⁵²Cr in the f7/2–p3/2–f5/2–p1/2 shell model with a surface delta force, spin 0

⁵²Cr is modelled as four protons outside an inert ⁴⁸Ca core, in the finite basis of the orbits 0f7/2, 1p3/2, 0f5/2 and 1p1/2 at ε = 0, 3.5, 4.7 and 6 MeV. They interact only through the surface delta force −4πA δ(Ω₁₂), with all radial integrals set to 1 and A = 0.3 MeV. Bound E, the lowest of the 28 levels with spin I = 0.

Bounds are rounded outwards (lower ones down, upper ones up). Gaps come from the printed numbers, and each set of other percentages is rounded to sum to 100%, counting any unlisted rest.

Some diagonal elements of the interaction V, in MeV:
f7/2–f7/2, J = 0, 2, 4, 6: −1.20, −0.29, −0.14, −0.07
f7/2–p3/2, J = 2…5: −0.62, 0, −0.19, 0
f7/2–f5/2, J = 1…6: 0, −0.07, 0, −0.16, 0, −0.42
p3/2–p3/2, J = 0, 2: −0.60, −0.12
p3/2–f5/2, J = 1…4: 0, −0.10, 0, −0.34
f5/2–f5/2, J = 0, 2, 4: −0.90, −0.21, −0.09
Between J = 0 pairs in f7/2, p3/2, f5/2, p1/2, V ≈ [−1.20, −0.85, −1.04, −0.60; −0.85, −0.60, −0.73, −0.42; −1.04, −0.73, −0.90, −0.52; −0.60, −0.42, −0.52, −0.30].

Average over all determinants of (f7/2)⁴. Pair counts times means of the unrounded V are 6·(−0.171) for f7/2–f7/2. With Σε = 0, this centroid, taken without regard to spin, is −1.03.

H is the sum over 6 pairs of V + (ε₁ + ε₂)/3, whose lowest eigenvalues are at least −1.908 (J = 0), −0.749 (J = 2), −0.268 (J = 4) and −0.094 (J = 6). So E ≥ 6·(−1.908) ≥ −11.45. By Yang's bound one pair state holds at most 4·18/(2·20) = 9/5 pairs, so filling the multiplets gives E ≥ (9/5)·(−1.908) + (21/5)·(−0.749) ≥ −6.59.

Minimizing ⟨H⟩ over two-body density matrices that obey necessary conditions gives a lower bound. Coupled to good angular momentum, the matrix has 94 entries, with ⟨I²⟩ = 0. D, Q and G require ⟨O†O⟩ ≥ 0 for O = aa, a†a† and a†a, and T1 and T2 require ⟨O†O + OO†⟩ ≥ 0 for a†a†a† and a†a†a, in blocks labelled by the rank of O. Where a row's optimum clearly violates a block not yet imposed, one is named.
conditions | blocks, largest size | E ≥ | gap | violated eigenvalue | time
D | 7, 8 | −6.4307 | 199% | G(3): −0.53 | 30 ms
DQ | 14, 8 | −6.4307 | 199% | G(3): −0.53 | 50 ms
DG | 15, 13 | −2.8710 | 1.8% | T2(3/2): −0.0023 | 0.1 s
DQG | 22, 13 | −2.8710 | 1.8% | T2(3/2): −0.0023 | 0.1 s
+T1 | 31, 28 | −2.8710 | 1.8% | T2(3/2): −0.0023 | 0.3 s
+T2 | 41, 89 | −2.8420 | 0.24% | – | 3 s
From above, seniority 0 (9 states, 9 ms) gives −2.8180 and diagonalization (565 states, 30 ms) gives −2.8377. So −2.8420 ≤ E ≤ −2.8377 MeV, with the lower bound from the +T2 row, whose own certificate isn't printed. Gaps to that upper bound are shares of 1.8077 MeV, the trial state's gain below the centroid.

In the trial state, the DQG certificate's squares make up its gap of 0.0333 MeV (D 59%, G 41%). Of its 8 G blocks, these matter most. Listed, from unrounded values, are the lowest eigenvalue at the DQ optimum, the MeV lost if the block is dropped, its squares' value in the trial state, and the main transitions in its leading square (where that is well determined).
block | eigenvalue | loss | value | transitions
(5) | −0.27 | 0.29 | 0.001 | 58% p3/2→f7/2, 35% f7/2→f7/2, 4% f5/2→f7/2
(1) | −0.13 | 0.17 | 0.003 | –
(3) | −0.53 | 0.11 | 0.005 | 30% p1/2→f5/2, 28% f5/2→f5/2, 20% f5/2→p1/2
(2) | −0.14 | 0.019 | 0.003 | 18% f5/2→p3/2, 17% p3/2→f7/2, 17% f5/2→f7/2
(4) | −0.14 | 0.010 | 0.002 | 44% f5/2→f7/2, 37% p1/2→f7/2, 7% p3/2→f7/2

The orbits' occupations (uncertified), and the number of pairs in the fullest J = 0 state:
optimum | f7/2 | p3/2 | f5/2 | p1/2 | pairs
DQ | 3.42 | 0.26 | 0.25 | 0.07 | 3.28
DQG | 3.89 | 0.05 | 0.05 | 0.01 | 1.52
+T1 | 3.89 | 0.05 | 0.05 | 0.01 | 1.52
+T2 | 3.89 | 0.05 | 0.05 | 0.01 | 1.52
seniority 0 | 3.89 | 0.05 | 0.05 | 0.01 | 1.53
diagonalization | 3.89 | 0.05 | 0.05 | 0.01 | 1.52

With ⟨H⟩ ≤ −2.83 added, the last rung proves that the lowest state has, on average, 3.85 to 3.93 nucleons in f7/2, 0.02 to 0.09 in p3/2, 0.02 to 0.08 in f5/2 and 0.00 to 0.03 in p1/2. So f7/2 holds at least 0.07 fewer than the 4 of simple filling.